Bounds from closed walks for the Hubbard model on a two-dimensional net with 12-rings and five sites per cell at n = 1

Spin-½ electrons move on an infinite two-dimensional lattice with sites A, B, C, D and E in each cell. Each cell's bonds, with the far end's cell offset in brackets, are of two types:
  α: A–B, B–E, B–D(0,1), B–C(1,1), with t = 1
  β: A–D, C–E, with t = 2
Coordination numbers are 2 for A, C, D and E, and 4 for B.

  H = −Σ_bonds t T_ij + Σ_sites U d_i,

with T_ij = Σ_σ (c†_iσ c_jσ + h.c.), n_i = n_i↑ + n_i↓ and d_i = n_i↑ n_i↓. Here U = 4. There is n = 1 electron per site, and e is the ground-state energy per site. What do closed walks prove about e and ⟨d⟩?

Bounds are rounded outwards (lower ones down, upper ones up). Gaps come from the printed bounds, as does the percentage after “at least”, which is rounded down.

The Langer–Mattis bound. The lattice is bipartite, so averaging over particle–hole conjugation makes every ⟨n_iσ⟩ = ½. Then b_iσ = (2n_i,−σ − 1)c_iσ has {b, b†} = 1 and ⟨{c, b†}⟩ = 0, so c and b obey Pauli's principle as two orbitals would. Since d = (c†b + b†c)/4 + n_σ/2, H is quadratic in them apart from U/4 per site, and a level ε of the hopping matrix gives the block [[ε, 0.5], [0.5, 0]] for each spin. Filling the negative levels gives
  e ≥ 1 − avg √(ε² + 1),
where avg is the mean over that matrix's spectrum. The Fermi sea in a staggered magnetic field ±Δ has ⟨d_i⟩ = ¼ − m_i², m_i being its staggered shift of ⟨n_i↑⟩. With |U|m² ≥ 2Δm − Δ²/|U|,
  e ≤ 1 + Δ²/4 − avg √(ε² + Δ²).

At wave vector k the levels solve ε⁵ − 12ε³ + (4 cos k₂ + 4 cos(k₁ + k₂))ε² + 32ε − 16 cos k₂ − 16 cos(k₁ + k₂) = 0. Let w count the walks of j steps to each site, weighted by the product of their t. Then Σw², averaged over the start, is M_2j = avg ε^2j.
  From A (and likewise C, D and E), by j:
    1: 2 on D; 1 on B. Σw² = 5.
    2: 5 on A; 2 on B(0,−1); 1 on E, D(0,1), C(1,1). Σw² = 32.
    3: 12 on D; 8 on B; 2 on A(0,−1), E(0,−1), C, A(0,1), C(1,0), E(1,1). Σw² = 232.
    4: 32 on A; 18 on B(0,−1); 12 on E, D(0,1), C(1,1); 4 on C(0,−1), D(0,−1), E(1,0); 2 on B(−1,−1), B(0,1), B(1,1). Σw² = 1840.
    5: 82 on D; 68 on B; 26 on A(0,−1), E(0,−1), C, A(0,1), C(1,0), E(1,1); 4 on B(−1,−2), B(0,−2), B(1,0); 2 on A(−1,−1), E(−1,−1), D(−1,0), E(0,1), D(0,2), A(1,1), C(1,2), D(1,2), C(2,2). Σw² = 15488.
    6: 232 on A; 160 on B(0,−1); 120 on 3 sites; 56 on 3 sites; 32 on 3 sites; 8 on D(−1,−1), D(1,1); 4 on 14 sites. Σw² = 135456.
  From B, by j:
    1: 1 on A, E, D(0,1), C(1,1). Σw² = 4.
    2: 4 on B; 2 on C, D, A(0,1), E(1,1). Σw² = 32.
    3: 8 on A, E, D(0,1), C(1,1); 2 on B(−1,−1), B(0,−1), B(0,1), B(1,1). Σw² = 272.
    4: 32 on B; 18 on C, D, A(0,1), E(1,1); 2 on A(−1,−1), E(−1,−1), D(−1,0), A(0,−1), E(0,−1), E(0,1), D(0,2), C(1,0), A(1,1), C(1,2), D(1,2), C(2,2). Σw² = 2368.
    5: 68 on A, E, D(0,1), C(1,1); 24 on B(−1,−1), B(0,−1), B(0,1), B(1,1); 4 on C(−1,−1), D(−1,−1), A(−1,0), C(0,−1), D(0,−1), C(0,1), A(0,2), E(1,0), D(1,1), A(1,2), E(1,2), E(2,2). Σw² = 20992.
    6: 272 on B; 160 on 4 sites; 32 on 12 sites; 8 on 4 sites; 4 on 4 sites. Σw² = 188992.
So M_2 = (4 × 5 + 4)/5 = 4.8, M_4 = (4 × 32 + 32)/5 = 32, M_6 = (4 × 232 + 272)/5 = 240, M_8 = (4 × 1840 + 2368)/5 = 1945.6, M_10 = 16588.8 and M_12 = 146163.2.

In x = ε², the square root has negative even derivatives and positive odd ones. So Gauss's quadrature overestimates its mean, and Radau's, with an extra node at x = 0, underestimates it.
  One Gauss node, at M_2: e ≥ 1 − √(4.8 + 1) ≥ −1.4084.
  One Radau node, at M_4/M_2 = 20/3 with weight M_2²/M_4 = 0.72, and Δ = 1.1: 1 + 0.3025 − (0.28) × 1.1 − (0.72)√(20/3 + 1.21) gives e ≤ −1.0262.
More nodes are zeros of the orthogonal polynomials P_(j+1) = εP_j − a_j P_(j−1), with a_j = 4.8, 28/15, 125/42, 1161/350, 4004/3225, 72650/18447. Each sum is of weight × square root, and its bound is certified from unrounded values.
  Gauss, to M_6: 14x² − 135x + 200 = 0 at 1.82803 and 7.81483; 0.50358 × 1.68167 + 0.49642 × 2.96898 ≈ 2.32072, so e ≥ −1.3208.
  Radau, to M_8, Δ = 1: 25x² − 324x + 910 = 0 at 4.11560 and 8.84440; 0.17011 × 1.00000 + 0.53711 × 2.26177 + 0.29278 × 3.13758 ≈ 2.30355, so e ≤ −1.0535.
  Gauss, to M_10: 129x³ − 1832x² + 6240x − 2288 = 0 at 0.41598, 4.68531 and 9.10025; 0.22836 × 1.18995 + 0.52483 × 2.38439 + 0.24681 × 3.17809 ≈ 2.30752, so e ≥ −1.3076.
  Radau, to M_12, Δ = 0.99: 143x³ − 2594x² + 14216x − 23036 = 0 at 2.95073, 5.83847 and 9.35066; 0.15138 × 0.99000 + 0.29334 × 1.98263 + 0.35812 × 2.61124 + 0.19716 × 3.21415 ≈ 2.30029, so e ≤ −1.0552.
Walks of 16 steps give −1.3062 ≤ e ≤ −1.0559, and of 24 or 32 steps give −1.3060 ≤ e ≤ −1.0560, in <0.1 s. By Radau's rule the lower formula is at most −1.3059.

Anderson's bound instead spreads one cell of H − μN over equivalent terms of an operator h on the sites A00 B00 C00 D00 E00 D01, numbered from 1, and takes its lowest level over all particle numbers. Sites are named by position, so B10 is site B of cell (1,0). The best weights, at μ = 2, round to
  h = −3.76(T_12 + T_25)/2 − 0.24 T_26 − 4(T_14 + T_35)/2 + 13.22(d_1 + d_5)/2 + 3.02(d_3 + d_4)/2 − 0.24 d_6 + 4 d_2 − 6.61(n_1 + n_5)/2 − 1.51(n_3 + n_4)/2 + 0.12 n_6 − 2 n_2.
With 0, 1, 2, … electrons the lowest levels are about 0.00, −5.90, −10.98, −14.09, −16.31, −16.842, −16.843, −16.842, −16.31, −14.09, −10.98, −5.90, 0.00. The proved minimum gives e ≥ [−16.8435 + 2 × 5]/5 = −1.3687.
Below, U varies, and the best bounds' gap is relative to |upper bound|.
U | Langer–Mattis | cluster | upper bound | gap
1 | −1.7837 | −1.9472 | −1.7486 | 2.0%
2 | −1.5996 | −1.7317 | −1.5030 | 6.4%
4 | −1.3060 | −1.3687 | −1.0560 | 24%
8 | −0.9199 | −0.8900 | −0.5824 | 53%
16 | −0.5488 | −0.4838 | −0.2978 | 62%
The cluster is better at U = 8 and 16. At large U the two formulas tend to −9.6/|U| and −4.8/|U|.

At U = 4, a matrix-product state of bond dimension 120 on independent strips improves the upper bound to −1.1784, so at least 48% of the gap between the two 32-step bounds lies on the upper side. Thus −1.3060 ≤ e ≤ −1.1784. The lower bound comes from walks of 32 steps, by a separate certificate that is not shown. Since e is concave in U with slope ⟨d⟩, the chord to U = 8 gives ⟨d⟩ ≥ (−0.8900 + 1.1784)/4 ≥ 0.072, and that to U = 1 gives ⟨d⟩ ≤ (−1.1784 + 1.7837)/3 ≤ 0.202. Uncertified, the lower formula's slope is 0.126, and the best trial state has 0.140.